Proving Temple's hypothesis for ¹A′, ³A′ and ³A″ in BeLiH⁶⁺ (isosceles triangle with apex angle 120°, R = 1 bohr)

Two electrons move in the continuum around fixed nuclei: Be and Li are each a distance R from H, at an angle of 120°, where R = 1. In atomic units Ĥ = h₁ + h₂ + 1/r₁₂, with h = −∇²/2 − 4/r_Be − 1/r_H − 3/r_Li. Energies omit the nuclear repulsion, 3/1 + 4/1 + 12/1.732 ≈ 13.928. The point group is Cs, with Be at (0.76, 0, 0), H at (−0.14, −0.43, 0) and Li at (−0.97, 0.14, 0). In each of the sectors ¹A′ (totally symmetric), ³A′ and ³A″ (transforming like z), the levels are E₀ ≤ E₁ ≤ …, with each multiplet counted once. How much repulsion must a bound on E₁ keep for Temple's inequality to bound E₀?

Bounds are rounded outwards (lower ones and ρ down, upper ones up). Gaps and widths come from the printed numbers, and the gaps are rounded up.

For a normalized ψ of K symmetrized correlated Gaussians, λ = ⟨Ĥ⟩ is an upper bound and r = (Ĥ − λ)ψ is the residual. If λ < ρ ≤ E₁, then (Ĥ − E₀)(Ĥ − ρ) ≥ 0, which gives Temple's E₀ ≥ λ − ‖r‖²/(ρ − λ). Even with half its kinetic energy, h is certified to stay above −22. So with T the electrons' kinetic energy and any s > 0, Ĥ + c ≥ (T + s)/2 for c = 44 + s/2. Dividing the product by Ĥ + c discounts the residual's short wavelengths, and gives the weighted bound E₀ ≥ λ − μ(ρ + c)/(ρ − λ) for a certified μ ≥ 2⟨r|(T + s)⁻¹|r⟩. Both norms are rounded up far enough to cover the rounding of λ.

The states of h below −2.32 are counted by the eigenvalues above 1 of its Birman–Schwinger kernel. Expanding that in 1518 Sturmians, with a bound on the rest, shows that eigenvalue number 16 is at most 0.972, so there are only 15: 11×a′ + 4×a″. Gaussian orbitals |i⟩ approximate those, and 5×a′ + 2×a″ more, marked °, allow for correlation. Bounds on their residuals prove h ≥ Σ eᵢ|i⟩⟨i| − 2.32(1 − P), where P projects on all 22. These are the main ones used below, with their radius about the centre of charge, their mean inverse distance from each kind of centre (which shows where they sit) and their e:

orbital | √⟨r²⟩ | ⟨1/r_Be⟩ | ⟨1/r_H⟩ | ⟨1/r_Li⟩ | e
1a′ | 0.845 | 3.96 | 1.05 | 0.59 | −10.782
2a′ | 1.03 | 0.68 | 1.16 | 2.84 | −7.951
3a′ | 0.984 | 1.16 | 1.74 | 1.22 | −5.363
1a″ | 1.22 | 1.01 | 0.93 | 0.71 | −4.584
4a′ | 1.2 | 1.05 | 0.89 | 0.81 | −4.578
5a′ | 1.7 | 1.07 | 0.66 | 0.48 | −3.867
2a″ | 1.5 | 0.76 | 0.74 | 0.85 | −3.465
7a′ | 2.0 | 0.56 | 0.64 | 0.84 | −3.237
3a″ | 1.8 | 0.61 | 0.66 | 0.56 | −2.789
9a′ | 2.3 | 0.55 | 0.69 | 0.56 | −2.565
10a′ | 1.9 | 0.73 | 0.68 | 0.76 | −2.418
5a″° | 1.5 | 1.41 | 0.83 | 0.83 | −1.537
6a″° | 1.7 | 0.97 | 0.88 | 1.07 | −1.355
16a′° | 1.6 | 2.66 | 1.03 | 1.04 | −0.408

Without repulsion a configuration has its bare energy, the sum of its e. A state with an electron outside P is only known to lie above −10.782 − 2.32 = −13.102, a ceiling on every bound from these orbitals. Bazley's projection restores part of the repulsion: by Cauchy–Schwarz, 1/r₁₂ is at least the operator that is (Q r₁₂ Q)⁻¹ on a set Q of configurations and 0 elsewhere, so that replacement lowers every level. A bound is set either by an eigenvalue of the matrix inside Q or by something left outside. Q starts from the lowest two configurations. Each later step adds the lowest one outside if that holds the bound down, and otherwise the one that gains most at that step. The first few give a certificate: with their bare energies D on a diagonal and a rounded matrix M ≥ Q r₁₂ Q, completing squares in D + M⁻¹ − x leaves as many negative ones as there are eigenvalues below x. That is done with the exact M⁻¹ and shown rounded, without terms under 0.0005, and rounding M and x can leave it a little below the table's row for the same configurations. The conclusions use each table's last row, and not these short certificates. Each table also shows how far below λ the two bounds on E₀ fall with that ρ, rounded up.

¹A′ has 16·17/2 (a′⊗a′) + 6·7/2 (a″⊗a″) = 157 configurations. With K = 256 (20 s), λ = −19.263467, ‖r‖² = 1.12, s = 10, c = 49 and μ = 5.42×10⁻⁶.

added to Q | its bare energy | ρ set by | ρ | ρ − λ | Temple gap | weighted gap
nothing |  | 1a′ 2a′ | −18.733 | 0.530467 | 2.12 | 0.000310
(1a′)² | −10.782 − 10.782 = −21.564 | 1a′ 2a′ | −18.733 | 0.530467 | 2.12 | 0.000310
1a′ 2a′ | −10.782 − 7.951 = −18.733 | Q's matrix | −18.111 | 1.152467 | 0.972 | 0.000146
1a′ 3a′ | −10.782 − 5.363 = −16.145 | Q's matrix | −18.090 | 1.173467 | 0.955 | 0.000143
1a′ 4a′ | −10.782 − 4.578 = −15.360 | Q's matrix | −18.085 | 1.178467 | 0.951 | 0.000143
1a′ 7a′ | −10.782 − 3.237 = −14.019 | Q's matrix | −18.081 | 1.182467 | 0.948 | 0.000142
(2a′)² | −7.951 − 7.951 = −15.902 | Q's matrix | −18.077 | 1.186467 | 0.944 | 0.000142
all 157 |  | Q's matrix | −18.054 | 1.209467 | 0.927 | 0.000139

Dropping the repulsion already gives ρ > λ. For the first three, with x = −18.091:

rows of M | rows of M⁻¹, to four decimals | diagonal of D + M⁻¹ − x
0.558  −0.100  −0.093 | 1.8462  0.1401  0.1737 | −1.6268
−0.100  1.646  −0.265 | 0.1401  0.6405  0.1521 | −0.0015
−0.093  −0.265  1.202 | 0.1737  0.1521  0.8789 | 2.8249

The quadratic form is about 2.825(v₃ + 0.062v₁ + 0.054v₂)² − 1.638(v₁ − 0.080v₂)² + 0.0008v₂². Outside Q nothing is below (2a′)² at −15.902, so E₁ ≥ −18.091, against the table's −18.090.

³A′ has 16·15/2 (a′⊗a′) + 6·5/2 (a″⊗a″) = 135 configurations. With K = 256 (21 s), λ = −18.0786905, ‖r‖² = 0.983, s = 10, c = 49 and μ = 7.86×10⁻⁶.

added to Q | its bare energy | ρ set by | ρ | ρ − λ | Temple gap | weighted gap
nothing |  | 1a′ 3a′ | −16.145 | 1.9336905 | 0.509 | 0.0001336
1a′ 2a′ | −10.782 − 7.951 = −18.733 | 1a′ 3a′ | −16.145 | 1.9336905 | 0.509 | 0.0001336
1a′ 3a′ | −10.782 − 5.363 = −16.145 | 1a′ 4a′ | −15.360 | 2.7186905 | 0.362 | 0.0000973
1a′ 4a′ | −10.782 − 4.578 = −15.360 | Q's matrix | −15.339 | 2.7396905 | 0.359 | 0.0000966
1a′ 10a′ | −10.782 − 2.418 = −13.200 | Q's matrix | −15.328 | 2.7506905 | 0.358 | 0.0000963
1a′ 16a′° | −10.782 − 0.408 = −11.190 | Q's matrix | −15.316 | 2.7626905 | 0.356 | 0.0000959
1a′ 9a′ | −10.782 − 2.565 = −13.347 | Q's matrix | −15.305 | 2.7736905 | 0.355 | 0.0000955
all 135 |  | Q's matrix | −15.257 | 2.8216905 | 0.349 | 0.0000940

Dropping the repulsion already gives ρ > λ. For the first three, with x = −15.341:

rows of M | rows of M⁻¹, to four decimals | diagonal of D + M⁻¹ − x
1.672  −0.227  −0.112 | 0.6166  0.1097  0.0540 | −2.7754
−0.227  1.279  −0.006 | 0.1097  0.8014  0.0132 | −0.0026
−0.112  −0.006  1.292 | 0.0540  0.0132  0.7787 | 0.7597

The quadratic form is about −2.775(v₁ − 0.040v₂ − 0.019v₃)² + 0.761(v₃ + 0.020v₂)² + 0.0014v₂². Outside Q nothing is below 1a′ 5a′ at −14.649, so E₁ ≥ −15.341, against the table's −15.339.

³A″ has 16·6 (a′⊗a″) = 96 configurations. With K = 256 (47 s), λ = −14.50263, ‖r‖² = 1.51, s = 10, c = 49 and μ = 4.32×10⁻⁵.

added to Q | its bare energy | ρ set by | ρ | ρ − λ | Temple gap | weighted gap
nothing |  | 1a′ 2a″ | −14.247 | 0.25563 | 5.91 | 0.00588
1a′ 1a″ | −10.782 − 4.584 = −15.366 | 1a′ 2a″ | −14.247 | 0.25563 | 5.91 | 0.00588
1a′ 2a″ | −10.782 − 3.465 = −14.247 | Q's matrix | −13.627 | 0.87563 | 1.73 | 0.00175
1a′ 5a″° | −10.782 − 1.537 = −12.319 | Q's matrix | −13.593 | 0.90963 | 1.67 | 0.00169
1a′ 6a″° | −10.782 − 1.355 = −12.137 | Q's matrix | −13.590 | 0.91263 | 1.66 | 0.00168
5a′ 2a″ | −3.867 − 3.465 = −7.332 | Q's matrix | −13.589 | 0.91363 | 1.66 | 0.00168
5a′ 5a″° | −3.867 − 1.537 = −5.404 | Q's matrix | −13.587 | 0.91563 | 1.65 | 0.00168
all 96 |  | Q's matrix | −13.575 | 0.92763 | 1.63 | 0.00165

Dropping the repulsion already gives ρ > λ. For the first three, with x = −13.594:

rows of M | rows of M⁻¹, to four decimals | diagonal of D + M⁻¹ − x
1.302  −0.301  −0.086 | 0.8116  0.1622  0.0923 | −0.9604
−0.301  1.738  −0.408 | 0.1622  0.6478  0.1888 | −0.0052
−0.086  −0.408  1.474 | 0.0923  0.1888  0.7361 | 2.0111

The quadratic form is about 2.011(v₃ + 0.046v₁ + 0.094v₂)² − 0.965(v₁ − 0.159v₂)² + 0.0015v₂². Outside Q nothing is below 1a′ 3a″ at −13.571, so E₁ ≥ −13.594, against the table's −13.593.

Below, E₀ is enclosed by λ and the smallest gap. Separate Ritz calculations bound E₁ from above. The width of E₀'s enclosure is given relative to the ionization energy (the ion's ground energy, from a separate trial function, less this level's upper bound: −10.773 + 19.263 = 8.490 for ¹A′, −10.773 + 18.078 = 7.305 for ³A′, −10.773 + 14.502 = 3.729 for ³A″).

sector | leading configurations of E₀ → E₁ (uncertified) | E₀ | width | E₁ | E₁ − E₀
¹A′ | (1a′)² (95%) → 1a′ 2a′ (96%) | [−19.263606, −19.263467] | 0.0016% | [−18.054, −18.012] | [1.209, 1.252]
³A′ | 1a′ 2a′ (over 99%) → 1a′ 3a′ (98%) | [−18.0787845, −18.0786905] | 0.0013% | [−15.257, −15.220] | [2.821, 2.859]
³A″ | 1a′ 1a″ (95%) → 1a′ 2a″ (95%) | [−14.50428, −14.50263] | 0.044% | [−13.575, −13.506] | [0.927, 0.999]

The second Ritz value of ψ's Gaussians, −15.209 in ³A′, is above E₁ and would be a false ρ. The lowest triplet is ³A′, as the same methods give ³A″ ≥ −14.50428.